The Ising ferromagnet in a field on a two-dimensional net with coordination 4 and 6, from its Lee–Yang zeros

The infinite net has sites A, B and C in each cell (r₁,r₂). The bonds are A–A(1,0), A–B, A–B(−1,0), A–B(0,−1), A–C, B–C, B–C(1,0), B–C(1,−1) and their translates, where a bare letter means cell 0. Relative to all spins up, each bond of unlike spins has weight u = e^(−2βJ) = 4/5, and each down spin z = e^(−2βh) = 1/2. Bound p = lim (ln Z)/N per site.

Bounds are rounded outwards (lower ones down, upper ones up), and the table's gaps come from the printed numbers.

By Lee and Yang all zeros lie at z = e^(iθ), so p is the mean of g(x) = ½ ln(1/4 + (1/2)x) over x = 2 − 2cos θ in [0, 4], and g's derivatives alternate in sign. The cluster expansion p = Σ bₖzᵏ gives cₖ = ⟨cos kθ⟩ = −k bₖ, and then ⟨x⟩ = 2 − 2c₁, ⟨x²⟩ = 6 − 8c₁ + 2c₂, and so on.

A cell has one site of coordination 4 and two sites of coordination 6, eight bonds, three triangles and five four-rings. Expanding the density of down spins on Weitz's tree of self-avoiding walks gives, per cell of three sites:
3b₁ = u⁴ + 2u⁶, so c₁ ≈ −0.3113
3b₂ = (7/2)u⁸ − 5u¹², so c₂ ≈ −0.1624
3b₃ = 5u¹⁰ + (16/3)u¹² − 21u¹⁴ − 9u¹⁶ + (62/3)u¹⁸, so c₃ ≈ −0.09876
3b₄ = 8u¹² + 19u¹⁴ − (201/4)u¹⁶ − 88u¹⁸ + 130u²⁰ + 85u²² − (209/2)u²⁴, so c₄ ≈ −0.02427
3b₅ = u¹² + 12u¹⁴ + 59u¹⁶ − 120u¹⁸ − (1804/5)u²⁰ + 334u²² + 976u²⁴ − 797u²⁶ − 695u²⁸ + (2957/5)u³⁰, so c₅ ≈ 0.01960
3b₆ = 3u¹⁴ + 31u¹⁶ + 119u¹⁸ − (407/2)u²⁰ − 1301u²² + (1829/3)u²⁴ + 4956u²⁶ − (2859/2)u²⁸ − 9484u³⁰ + (9593/2)u³² + 5499u³⁴ − (10790/3)u³⁶, so c₆ ≈ 0.04871
The next cₖ are about 0.0476, 0.0293.

For k = 0, 1, …, the moments mₖ = ⟨xᵏ⟩ begin 1, 40978/15625, then about 8.16556, 27.5875, 97.3021, 352.131. The means of (4 − x)xᵏ begin 21522/15625, then about 2.32481, 5.07470, 13.0481, 37.0776. These means, and the rules and series below, use the unrounded cₖ.

A Gauss, Radau or Lobatto rule replaces the spectrum by a few weighted nodes with the same moments up to order K, fixing none, one or both ends of x's range as nodes. The others are the roots of a polynomial that is orthogonal under the weight which vanishes at those ends. The rule integrates a Hermite interpolant of g, whose remainder has one sign, so rules with a node at 0 give lower bounds and the others upper bounds.
K = 1: Lobatto gives 0.3444 g(0) + 0.6556 g(4) ≈ −0.239 + 0.266, so p ≥ 0.027.
   Gauss gives g(2.623), so p ≤ 0.223.
K = 2: Radau gives 0.1577 g(0) + 0.84232 g(3.1135) ≈ −0.1093 + 0.2491, so p ≥ 0.139.
   Radau gives 0.5957 g(1.688) + 0.4043 g(4) ≈ 0.027 + 0.164, so p ≤ 0.191.
K = 3: Lobatto gives 0.07809 g(0) + 0.5861 g(2.183) + 0.3358 g(4) ≈ −0.054 + 0.086 + 0.136, so p ≥ 0.168.
   Gauss, from the roots of x² − 4.794x + 4.407, gives 0.4025 g(1.240) + 0.5975 g(3.554) ≈ −0.0280 + 0.2111, so p ≤ 0.184.
K = 4: Radau, from the roots of x² − 5.2720x + 5.8954, gives 0.03981 g(0) + 0.43550 g(1.6098) + 0.5247 g(3.662) ≈ −0.0276 + 0.0116 + 0.1923, so p ≥ 0.1763.
   Radau, from the roots of x² − 3.89533x + 2.89035, gives 0.2921 g(0.9974) + 0.45405 g(2.8980) + 0.253866 g(4) ≈ −0.04227 + 0.12033 + 0.10293, so p ≤ 0.1810.

Gaps are relative to the last row's midpoint, p ≈ 0.180.
K | p ≥ | p ≤ | gap/p
5 | 0.1788 | 0.1804 | 0.89%
6 | 0.17972 | 0.18022 | 0.28%
7 | 0.17999 | 0.18016 | 0.094%
8 | 0.180083 | 0.180138 | 0.031%
These rules and 8 exact moments took 2 s. The cluster expansion begins with about 0.1556 + 0.02030 + 0.004115 + 0.0003793 ≈ 0.1804. Over a range of z, K = 8 gives:
z | p ≥ | p ≤
1/10 | 0.031975 | 0.031976
1/4 | 0.083430 | 0.083431
1/2 | 0.180083 | 0.180138
3/4 | 0.29071 | 0.29163
9/10 | 0.3611 | 0.3643

The magnetization is M = ⟨(3/4)/(1/4 + (1/2)x)⟩. That function's derivatives have the opposite signs, so the K = 8 rules swap sides and give 0.58332 ≤ M ≤ 0.58413. Using only |cₖ| ≤ 1 beyond order 8 would leave a gap of 0.00079 in p, 14 times the one in the row K = 8.